The one-electron bond of charges 0.7 and 0.7, over all distances

In atomic units and in the continuum, h = −∇²/2 − 0.7/r₁ − 0.7/r₂ has the ground-state energy ε when its centres are fixed R apart. Bound E, the least value of ε + 0.49/R.

Final and intermediate bounds are rounded outwards (lower ones down, upper ones up), with their coefficients and those of P rounded in the safe direction. The gap comes from the printed bounds.

1. Local energies at a few distances. Put ξ = (r₁ + r₂)/R, η = (r₂ − r₁)/R, x = η² and ψ = (ξ + c)^σ·e^(−pξ)P(x), with σ = 1.4R/(2p) − 1. Then hψ/ψ + 2p²/R² = (GP/P − f)/(2r₁r₂), where y = 1/(ξ + c),
f = σ[2pc + σ + 1 − 2(p(c² − 1) + cσ)y + (σ − 1)(c² − 1)y²] and GP = (1 − x)(p²P − 2P′ − 4xP″) + 4xP′.
By Barta's inequality, P > 0 and GP ≥ P·max f prove that h is at least −2p²/R². P comes from the power series, and a polynomial is nonnegative on [0, 1] if its coefficients' running sums are.
R = 1.1, p = 0.684: σ = 1.54/1.368 − 1 ≈ 0.12573, and c = 0.93 gives f ≤ 0.3015 − 0.0061y + 0.0149y² ≤ 0.3024 for 0 < y ≤ 1/1.93. P = 1 + 0.082x has GP − 0.3024P = 0.001456 + 0.037711392x − 0.038364192x² ≥ 0. So R²ε ≥ −0.935712.
R = 1.5, p = 0.891: σ = 2.1/1.782 − 1 ≈ 0.17845, and c = 0.92 gives f ≤ 0.5029 − 0.0097y + 0.0226y² ≤ 0.5040 for 0 < y ≤ 1/1.92. P = 1 + 0.1449x has GP − 0.5040P = 0.000081 + 0.1175227569x − 0.1150333569x² ≥ 0. So R²ε ≥ −1.587762.
R = 2, p = 1.14: σ = 2.8/2.28 − 1 ≈ 0.22807, and c = 0.9 gives f ≤ 0.749 + 0.006y + 0.034y² ≤ 0.762 for 0 < y ≤ 1/1.9. P = 1 + 0.26x has GP − 0.762P = 0.0176 + 0.400176x − 0.337896x² ≥ 0. So R²ε ≥ −2.5992.
R = 2.8, p = 1.47: σ = 3.92/2.94 − 1 ≈ 0.33333, and c = 0.9 gives f ≤ 1.327 − 0.013y + 0.043y² ≤ 1.333 for 0 < y ≤ 1/1.9. P = 1 + 0.41x + 0.05x² has GP − 1.333P = 0.0079 + 0.038539x + 0.155426x² − 0.108045x³ ≥ 0. So R²ε ≥ −4.3218.
R = 4.1, p = 1.97: σ = 5.74/3.94 − 1 ≈ 0.45685, and c = 0.9 gives f ≤ 2.286 − 0.033y + 0.048y² ≤ 2.286 for 0 < y ≤ 1/1.9. P = 1 + 0.79x + 0.17x² has GP − 2.286P = 0.0149 + 0.079071x + 0.605222x² − 0.659753x³ ≥ 0. So R²ε ≥ −7.7618.
R = 5.8, p = 2.56: σ = 8.12/5.12 − 1 ≈ 0.58594, and c = 0.896 gives f ≤ 3.618 − 0.023y + 0.048y² ≤ 3.620 for 0 < y ≤ 1/1.896. P = 1 + 1.46x + 0.54x² + 0.09x³ has GP − 3.620P = 0.0136 + 0.009456x + 0.115888x² + 0.50508x³ − 0.589824x⁴ ≥ 0. So R²ε ≥ −13.1072.

2. Between them. R²ε is concave, since in units of R the operator R²h is linear in R. So it lies above its chords, and for U = ε + 0.49/R:
R ≤ 0.85: the united atom gives R²ε ≥ −0.98R², and U ≥ −0.4036.
0.85 to 1.1: R²ε ≥ 0.0660 − 0.9107R, so U ≥ 0.0660/R² − 0.4207/R ≥ −0.4036, with the minimum at R = 0.85.
1.1 to 1.5: R²ε ≥ 0.8575 − 1.6302R, so U ≥ 0.8575/R² − 1.1402/R ≥ −0.3791, with the minimum at R = 1.5.
1.5 to 2: R²ε ≥ 1.4465 − 2.0229R, so U ≥ 1.4465/R² − 1.5329/R ≥ −0.4062, with the minimum at R ≈ 1.89.
2 to 2.8: R²ε ≥ 1.7074 − 2.1533R, so U ≥ 1.7074/R² − 1.6633/R ≥ −0.4051, with the minimum at R ≈ 2.05.
2.8 to 4.1: R²ε ≥ 3.0875 − 2.6462R, so U ≥ 3.0875/R² − 2.1562/R ≥ −0.3765, with the minimum at R ≈ 2.86.
4.1 to 5.8: R²ε ≥ 5.1302 − 3.1444R, so U ≥ 5.1302/R² − 2.6544/R ≥ −0.3423, with the minimum at R = 4.1.
R ≥ 5.8: ε rises with R (Lieb and Simon), so U ≥ −13.1072/5.8² ≥ −0.3897.
The least of these gives E ≥ −0.4062.

3. A trial state at R = 2. Take e^(−1.04ξ)Y with Y = 1 + 0.2η². The volume element is (ξ² − η²)dξ dη. So for charges Z₁ and Z₂ and a decay rate w in ξ, ⟨h⟩ = 2⟨w²(ξ² − 1) + (1 − η²)Y′²/Y² − R(Z₁ + Z₂)ξ − R(Z₁ − Z₂)η⟩/(R²⟨ξ² − η²⟩), with separate averages over ξ and η. The weight e^(−2.08ξ) on ξ > 1 gives ⟨ξ⟩ = 77/52 and ⟨ξ²⟩ = 3277/1352. Also
Y² = 1 + 0.4η² + 0.04η⁴ and (1 − η²)Y′² = 0.16η² − 0.16η⁴.
The weight Y² has mean 428/375 on |η| < 1, and gives ⟨η²⟩ = 275/749 and ⟨(1 − η²)Y′²/Y²⟩ = 2/107. So
⟨h⟩ ≈ 2(1.04²·1.4238 + 0.018692 − 2.8·1.4808)/(2²(2.4238 − 0.36716)), and ⟨h⟩ ≤ −0.6290. Hence E ≤ −0.6290 + 0.49/2 = −0.384.

Result: −0.4062 ≤ E ≤ −0.384. The gap is 16.0% of the trial state's bond energy, 0.139. Numerical separation gives −0.3843 (uncertified), 0.0219 above the lower bound and 0.0003 below the upper. Against the separated limit −0.245, the bond is worth between 0.139 and 0.1612. The weakest stretch starts at R = 1.5.